Gap of a valence-bond solid of spins 3/2, 1 and 2

An infinite chain repeats the sites A, B, C, D, E, of spins 3/2, 1, 3/2, 2, 2. H = Σhᵢ has P(5/2) on AB, P(5/2) on BC, P(5/2) + P(7/2) on CD, P(3) + P(4) on DE and P(5/2) + P(7/2) on EA, where P(J) projects two neighbours on total spin J. Bound the bulk gap Δ.

All bounds are rounded outwards (lower ones down, upper ones up). The percentage width comes from the printed bounds, as does the percentage after “at least”, which is rounded down.

The ground state Ω has n = 1, 1, 2, 2, 2 spin-½ singlets on AB, BC, CD, DE, EA, which caps J at 3/2, 3/2, 3/2, 2, 3/2, and is unique by the AKLT argument. With x = Sᵢ·Sᵢ₊₁:
AB, BC: J = 1/2, 3/2, 5/2 has x = −5/2, −1, 3/2, so h = (2x + 5)(x + 1)/20
CD, EA: J = 1/2, 3/2, 5/2, 7/2 has x = −9/2, −3, −1/2, 3, so h = −(2x + 9)(x + 3)(x − 4)/90
DE: J = 0, 1, 2, 3, 4 has x = −6, −5, −3, 0, 4, so h = −(x + 6)(x + 5)(x + 3)(3x − 14)/1260

Upper bounds. The single mode ΣuᵢSᵢᶻΩ is orthogonal to Ω. Sᵢᶻ raises a bond's total spin J by at most 1, so the bond costs K|uᵢ − uᵢ₊₁|², with K the product of the top J's probability, the mean squared matrix element and the first penalty. Correlations are ⟨SᵢᶻSⱼᶻ⟩ = (Sᵢ+1)(Sⱼ+1)/3 times −n/(n+2) for each bond between.
bond | J: probability | squared element | K | −n/(n+2)
AB | 1/2: 4/9, 3/2: 5/9 | 3/2 → 5/2: 3/10 | 1/6 | −1/3
BC | 1/2: 4/9, 3/2: 5/9 | 3/2 → 5/2: 3/10 | 1/6 | −1/3
CD | 1/2: 1/2, 3/2: 1/2 | 3/2 → 5/2: 7/10 | 7/20 | −1/2
DE | 0: 1/5, 1: 9/20, 2: 7/20 | 2 → 3: 4/5 | 7/25 | −1/2
EA | 1/2: 1/2, 3/2: 1/2 | 3/2 → 5/2: 7/10 | 7/20 | −1/2
For uᵢ = (−1)ⁱ a cell has energy 394/75 and squared norm 5264/213, so Δ ≤ 0.213. Multiplying uᵢ by 1, 2, 1, 2, 2 on A, B, C, D, E changes these to 689/50 and 14066/213, so Δ ≤ 0.209. Optimizing a plane wave that alters Ω's matrix-product tensors on 1, 2, 3 sites (21, 79, 273 parameters, 0.1 s) gives Δ ≤ 0.209, 0.1776, 0.1754 at a phase per cell of π. On 2 sites, waves with Sᶻ = 0, 1, 2 give 0.1776, 0.1776, 0.484.

On three sites the penalized spins of the two bonds overlap by 6j symbols. The lowest sectors of h₁ + h₂ with several states in which both bonds can be penalized:
sites | total spin | bond spins | overlaps | least nonzero level
ABC | 1 | 5/2 × 5/2 | [[1/10]] | 9/10
ABC | 2 | 5/2 × 5/2 | [[3/10]] | 7/10
ABC | 3 | 5/2 × 5/2 | [[3/5]] | 2/5
BCD | 3/2 | 5/2 × 5/2 | [[3/10]] | 7/10
BCD | 5/2 | 5/2 × 5/2,7/2 | [[6√14/35,1/√35]] | (E − 1)(25E² − 50E + 14) = 0, E = (5 − √11)/5
BCD | 7/2 | 5/2 × 5/2,7/2 | [[3√105/35,2√70/35]] | 1
CDE | 3/2 | 5/2,7/2 × 3 | [[3√21/35], [√7/35]] | 3/5
CDE | 5/2 | 5/2,7/2 × 3,4 | [[13√14/70,3√30/70], [3√42/70,√10/70]] | 875E⁴ − 3500E³ + 4710E² − 2420E + 336 = 0, E = 0.2156
CDE | 7/2 | 5/2,7/2 × 3,4 | [[2√105/35,4/7], [√70/14,√6/14]] | (E − 2)(35E² − 70E + 33) = 0, E = (35 − √70)/35
EAB has the same least levels as BCD.
DEA has the same least levels as CDE.
Over all sectors, listed or not, the nonzero levels are at least 2/5 on ABC; 0.3366 on BCD and EAB; 0.2155 on CDE and DEA. As H² ≥ Σ(hᵢ + hᵢ₊₁)² − Σhᵢ², and h² is at most its largest weight times h, H² ≥ γH holds with γ, set by DE, equal to 0.2155 + 0.2155 − 1, which is not positive.

Lower bounds. Let εₘ be the least nonzero level of m consecutive terms with open ends. Terms more than 1 apart commute, so their products are ≥ 0, and ‖h‖ ≤ 1. Squaring the block and adding its translates, as Knabe did, then gives Δ ≥ (mεₘ − 1)/(m − 1), which no length below makes positive. Gosset and Mozgunov's weights j(m + 1 − j) on the terms give (35/32)(ε₅ − 1/7) at m = 5. More flexibly, a semidefinite program makes Σᵢⱼhᵢhⱼ/(m − |i − j|) − γΣhᵢ/m + Y⊗1 − 1⊗Y ≥ 0 on the block, where Y acts on the excited states of m − 1 terms, within each total spin. Over all translates Y cancels and only distant products are missing, so H² ≥ γH and Δ ≥ γ.
m | largest matrix | εₘ ≥ | its total spin and sites | Gosset–Mozgunov | unknowns in Y | γ | seconds
2 | 4 | 0.2155 | 5/2, CDE | none | 8 | fails (≈ −0.41) | 0.05
3 | 13 | 0.1949 | 1, CDEA | none | 92 | 0.0960 | 0.2
4 | 36 | 0.1899 | 2, BCDEA | none | 1012 | 0.1677 | 1
5 | 147 | 0.1913 | 1/2, ABCDEA | 0.0529 | – | not run | 0.4

What mattered at m = 4. Each version of that inequality is limited by a worst block state (uncertified), whose products at distance 0, 1, … add up to about the best γ, in units of its energy. With Y = 0 it has 15, 35, 35, 15% of its energy on successive terms (averaged over degenerate states), whereas Y forces equal shares, on average over where the block starts.
version | % of its energy in the leading parts of h | products by distance | γ
Y = 0 | DE(3): 44, CD(5/2): 22, EA(5/2): 22, AB(5/2): 4, the rest: 8 | 1.000, −1.165, 0.145, 0.003 | none
no products beyond distance 1 | DE(3): 30, CD(5/2): 22, EA(5/2): 22, AB(5/2): 10, the rest: 16 | 1.000, −1.082 | none
full | DE(3): 34, CD(5/2): 22, EA(5/2): 22, AB(5/2): 10, the rest: 12 | 1.000, −0.956, 0.120, 0.004 | 0.1677

So 0.1677 ≤ Δ ≤ 0.1754, a width of 4.4% of the upper bound. The bound from the best explicit u above is too high by at least 19%.